The mixture A₅B₄ in a two-dimensional trap, with Coulomb forces

Five bosons A of mass 1 and four bosons B of mass 1 move in ℝ², each with p²/2m + ½mx² (ħ = ω = 1). A pair at distance r has V = 2.25/r for AA, V = 0.75/r for AB and V = 0.25/r for BB. E is the ground-state energy.

Bounds, including those on the pairs' levels, are rounded outwards (lower ones down, upper ones up). The gap and its percentage come from the printed numbers.

The total mass is 5 + 4 = 9. Post's identity makes H − 1 a sum of pair terms ½wp² + ½kr² + V, with k = mm′/9 and w = (m + m′)²/(9mm′). Bazley's projection certifies their levels.
pair | number | k | w | √(wk) | first order | level ≥
AA | 10 | 1/9 | 4/9 | 0.2222 | 0.2222 + 2.8200 | 1.4287
AB | 20 | 1/9 | 4/9 | 0.2222 | 0.2222 + 0.9400 | 0.7828
BB | 6 | 1/9 | 4/9 | 0.2222 | 0.2222 + 0.3133 | 0.4664
So E ≥ 1 + 10 × 1.4287 + 20 × 0.7828 + 6 × 0.4664 = 33.7414.

The internal kinetic energy of A₅ and B₄ can be reshared, since any normalized mix of pᵢ − P/N, pⱼ − P′/N′ and two species' relative momentum is conjugate to r, with P and P′ their total momenta. A share s from N bosons of total mass M gives like pairs w = 4s/M, and n unlike pairs √w = Σ√(s(N − 1)²/Mn) + √((M + M′)²/9MM′n). A gives 0.58 (was 5/9) to AA and 0.42 (was 4/9) to AB; B gives 0.58 (was 5/9) to AB and 0.42 (was 4/9) to BB (0.45 s to optimize).
pair | w, rounded down | √(wk) | first order | level ≥
AA | 0.58 × 4/5 ≥ 0.46400 | 0.2271 | 0.2271 + 2.7898 | 1.4328
AB | [√(0.42 × 4/25) + √(0.58 × 9/80) + √(9/400)]² ≥ 0.44178 | 0.2216 | 0.2216 + 0.9414 | 0.7823
BB | 0.42 × 1 ≥ 0.42000 | 0.2160 | 0.2160 + 0.3178 | 0.4616
Now E ≥ 1 + 10 × 1.4328 + 20 × 0.7823 + 6 × 0.4616 = 33.7436.

From above take exp(−½Σar²), with a = −0.0039 for AA, 0.055 for AB and 0.072 for BB. A pair has ⟨r²⟩ = R and ⟨1/r⟩ = √(π/R), where R is its resistance in a network of conductances a. Modes within A have stiffness −5 × 0.0039 + 4 × 0.055 = 0.2005 and within B have stiffness 5 × 0.055 + 4 × 0.072 = 0.563. Energies are rounded up.
pair | R | (1/2)a(1/m + 1/m′) | (1/2)kR | ⟨V⟩ | all such pairs
AA | 2/0.2005 ≈ 9.9751 | −0.0039 | 0.5542 | 1.2627 | 18.1300
AB | (4/5)/0.2005 + (3/4)/0.563 + 1/1.100 ≈ 6.231 | 0.0550 | 0.3462 | 0.5326 | 18.6760
BB | 2/0.563 ≈ 3.552 | 0.0720 | 0.1974 | 0.2352 | 3.0276
With the centre of mass, E ≤ 40.8336.

So 33.7436 ≤ E ≤ 40.8336. The gap 7.0900 is 29% of the trial state's Σ|⟨V⟩| = 24.7, and resharing gained little. Gaussians of the unrounded widths overshoot the reshared levels by totals of 4.0736 for AA, 2.6390 for AB and 0.1807 for BB, leaving 0.1967 for the trial state's extra kinetic energy and rounding.

Scaling every V gives:
V for AB | A's share to AB | Post | reshared | upper
0.15/r | 0.45 | 16.399 | 16.403 | 17.438
3/r | 0.44 | 73.394 | 73.394 | 97.851